Barta's bound for the Heisenberg model on an 11-site fragment of the honeycomb lattice

For 11 spins 1/2, H = Σ Sᵢ·Sⱼ over 11 bonds: 1–2, 1–4, 2–5, 3–4, 4–6, 5–7, 6–7, 6–8, 7–9, 9–10, 9–11. Bound the lowest energy E with total Sᶻ = 1/2, and the step from E to the lowest energy with Sᶻ = 3/2.

Bounds are rounded outwards (lower ones down, upper ones up) unless marked “about”. Errors and the step's range come from the printed bounds.

Rotating the sublattice {1,3,5,6,9} by π about z (Marshall) makes every exchange element −1/2, so E ≥ min Hψ/ψ for any ψ > 0 on the 462 configurations with 5 spins down. By Lieb–Mattis the ground state has spin (6 − 5)/2 = 1/2, so E is its energy. If a counts antiparallel bonds, ψ = 1 has Hψ/ψ = 2.75 − a. As a is at most 11 and averages 11×2×5×6/(11×10) = 6, −8.25 ≤ E ≤ −3.250.

Take ψ = tᵃ with t = 1.36. Exchanging an antiparallel bond's spins adds −½t^(the change in a) to the diagonal energy. The worst configuration at each a:
a | configurations | down spins of the worst | Hψ/ψ
11 | 1 | {1,3,5,6,9} | −2.75 − ½(6t⁻² + 2t⁻³ + 3t⁻⁴) ≥ −5.208
10 | 4 | {2,4,7,8,9} | −2.25 − ½(2 + t⁻¹ + 5t⁻² + t⁻³ + t⁻⁴) ≥ −5.315
9 | 14 | {1,3,5,8,9} | −1.75 − ½(t² + 1 + 2t⁻¹ + 5t⁻²) ≥ −5.262
8 | 66 | {2,3,7,8,9} | −1.25 − ½(t² + 5 + t⁻¹ + t⁻²) ≥ −5.313
7 | 88 | {1,3,5,7,9} | −0.75 − ½(t⁴ + 4 + t⁻¹ + t⁻²) ≥ −5.099
6 | 111 | {1,4,6,7,9} | −0.25 − ½(t³ + 3t² + 2) ≥ −5.283
5 | 100 | {2,3,5,8,10} | 0.25 − ½(t³ + 4t²) ≥ −4.707
4 | 54 | {3…7} | 0.75 − ½(t⁴ + t³ + 2t²) ≥ −4.068
3 | 21 | {2,5,6,7,8} | 1.25 − ½(2t⁴ + t²) ≥ −3.096
2 | 3 | {1…5} | 1.75 − ½(t⁴ + t³) ≥ −1.219
So E ≥ −5.315. Raising t worsens the row a = 8, and lowering it a = 10. Numerically, those values of a hold 25% and 10% of the true state's weight.

For comparison, H is the sum of the stars of 1, 2 and 3 bonds around {1,3,5,6,9}, with the minima −(1 + 2)/4, −(2 + 2)/4 and −(3 + 2)/4, so E ≥ −0.75 − 2×1 − 2×1.25 = −5.25.

The eigenvector certifies −4.62856 ≤ E ≤ −4.62855. Barta's and Rayleigh's bounds, each optimized, with parameters counted after symmetry and errors relative to that upper end:
  tᵃ (1 parameter): −5.314 (15%) and −4.383 (5.3%)
  a factor per bond and site (19 parameters): −4.890 (5.6%) and −4.527 (2.2%)
  + pairs at distance 2 (33 parameters, 0.1 s): −4.822 (4.2%) and −4.587 (0.90%)
  + all pairs (45 parameters, 0.2 s): −4.753 (2.7%) and −4.615 (0.29%)
Rayleigh's best t is about 1.587, and at its unrounded value Barta's bound is about −7.0.

With 4 spins down, such functions give [−4.413, −4.2829]. So by them alone the step lies between −4.413 + 4.615 = 0.202 and −4.2829 + 4.753 = 0.4701. That sector's eigenvector certifies [−4.29006, −4.29005], and the two eigenvectors narrow the difference to [0.33849, 0.33851].